An acceptor in a spherical valence band under uniaxial strain

The Luttinger parameters are γ₁ = 1 and γ₂ = γ₃ = 0.1. With spin-3/2 matrices J, in effective atomic units, H = 0.625p² − 0.1(p·J)² − 0.05J_z² − 1/r. Enclose E, the lowest level with F_z = L_z + J_z = 3/2 and odd parity, in the 3D continuum.

Bounds are rounded outwards (lower ones down, upper ones up), and each ε up to which W ≥ 0 is proved is rounded down. Gaps and percentages come from the printed numbers.

The bands' inverse masses are 0.8 and 1.2. At p = 0 the states J_z = 3/2, 1/2, −1/2, −3/2 have energies −0.1125, −0.0125, −0.0125 and −0.1125, so the lowest edge is E₀ = −0.1125. The kinetic energy is ½p·Gp for a 12×12 matrix G, whose symmetric choice has eigenvalues 0.6 (×4), 1.1 (×6) and 1.5 (×2). The momenta commute, so 0.2iε_abc J_c can be added to G_ab for free, which makes them 0.8 (×10) and 2 (×2).

The kinetic energy is at least 0.4p², and the sector's lowest Coulomb level has n = 2, so E ≥ −1/(2·0.8·2²) − 0.1125 ≥ −0.2688. From above, the trial function r e^(−λr) with nℓ, m, spin = 2p, 0, 3/2 has ⟨H⟩ = 0.46λ² − 0.5λ − 0.1125, and λ = 0.54 gives E ≤ −0.2483.

To prove E ≥ ε, show that H − ε has no negative eigenvalue. For a share t of the kinetic energy, write H − ε = [t(p² + λ²)/2 − 1/r] + W. The bracket is diagonal in the Sturmians, which are Coulomb functions with the common exponent λ and ⟨1/r⟩ = 1. Its entries are tλn − 1, with n = radial nodes + ℓ + 1, so only the first few are negative. W is a sum of squares ‖Xψ‖². Projecting each Xψ on a few Sturmians can only lower it, and leaves a finite matrix (Bazley–Fox).

Now every square is projected on n ≤ N + 1 and ℓ ≤ max ℓ + 1. The upper bound is Rayleigh–Ritz's on n ≤ N, with its own λ, and both are checked in interval arithmetic.
N | max ℓ | functions | λ | t | lower | upper | gap/binding | seconds, given λ
2 | 1 | 2 | 0.6 | 0.79 | −0.2558 | −0.2503 | 0.039 | 0.08
3 | 2 | 4 | 0.6 | 0.78 | −0.25428 | −0.2510 | 0.023 | 0.08
4 | 3 | 10 | 0.6 | 0.78 | −0.25390 | −0.25340 | 0.0035 | 0.08
6 | 5 | 26 | 0.6 | 0.78 | −0.253744 | −0.2536943 | 3.5e-4 | 0.09
8 | 6 | 46 | 0.6 | 0.78 | −0.253715 | −0.2536997 | 1.1e-4 | 0.1
11 | 7 | 92 | 0.6 | 0.78 | −0.2537050 | −0.25370131 | 2.6e-5 | 0.1
15 | 8 | 148 | 0.6 | 0.78 | −0.25370235 | −0.253701431 | 6.5e-6 | 0.2
21 | 9 | 280 | 0.6 | 0.78 | −0.25370165 | −0.253701441 | 1.5e-6 | 0.4
29 | 11 | 496 | 0.6 | 0.78 | −0.253701487 | −0.253701442 | 3.2e-7 | 1
The binding energy obeys 0.141201442 ≤ E₀ − E ≤ 0.141201487, and relative gaps use its lower end. The earlier lower bound falls short of the best upper one by 11% (heaviest mass).

At N = 11 and ε = −0.2537050, W = ½p·(G − 0.78)p + diag(0.000805, 0.100805, 0.100805, 0.000805).

Keeping only the lowest angular momenta, at N = 11 and the same λ, with t searched afresh:
max ℓ | its weight in ψ at N = 29 (uncertified) | lower | upper
1 | 0.9910 | −0.25452 | −0.2511
3 | 0.0089 | −0.2537053 | −0.2537000
5 | 4.0e-6 | −0.2537050 | −0.25370131

At N = 11 and λ = 0.6, a small t leaves more Sturmians with tλn < 1, and a large t makes W ≥ 0 fail sooner:
t | 1/(tλ) | W ≥ 0 is proved up to ε = | lower
0.08 | 20.8 | −0.1269 | none found
0.2 | 8.33 | −0.1485 | −0.253770
0.4 | 4.17 | −0.1845 | −0.253733
0.78 | 2.14 | −0.2529 | −0.2537050

The best Ritz function's moments (uncertified), with the first trial's in brackets, are ⟨1/r⟩ ≈ 0.287 (0.270), ⟨r⟩ ≈ 4.38 (4.63), ⟨p²⟩ ≈ 0.334 (0.292), ⟨J_z⟩ ≈ 1.48 (1.50) and ⟨J_z²⟩ ≈ 2.20 (2.25).

Other levels, bounded the same way:
sector | level | lower | upper | level − E ≥ | ≤
F_z = 3/2, even | 1 | −0.63002 | −0.62999 | −0.37632 | −0.37628
F_z = 1/2, even | 1 | −0.53280 | −0.53276 | −0.27910 | −0.27905
F_z = 1/2, odd | 1 | −0.24065 | −0.24064 | 0.01305 | 0.01307

The sector's lowest level of H + gJ_z² is concave in g, and its slope is the mean ⟨J_z²⟩. So the chords between lower bounds at ±g and E ≤ −0.253701442 enclose that mean.
g | lower at g | lower at −g | mean ≥ | ≤
0.01 | −0.231730405 | −0.275803364 | 2.197 | 2.211
0.002 | −0.249294737 | −0.258113336 | 2.2033 | 2.2060
0.0002 | −0.253260575 | −0.254142451 | 2.20433 | 2.20505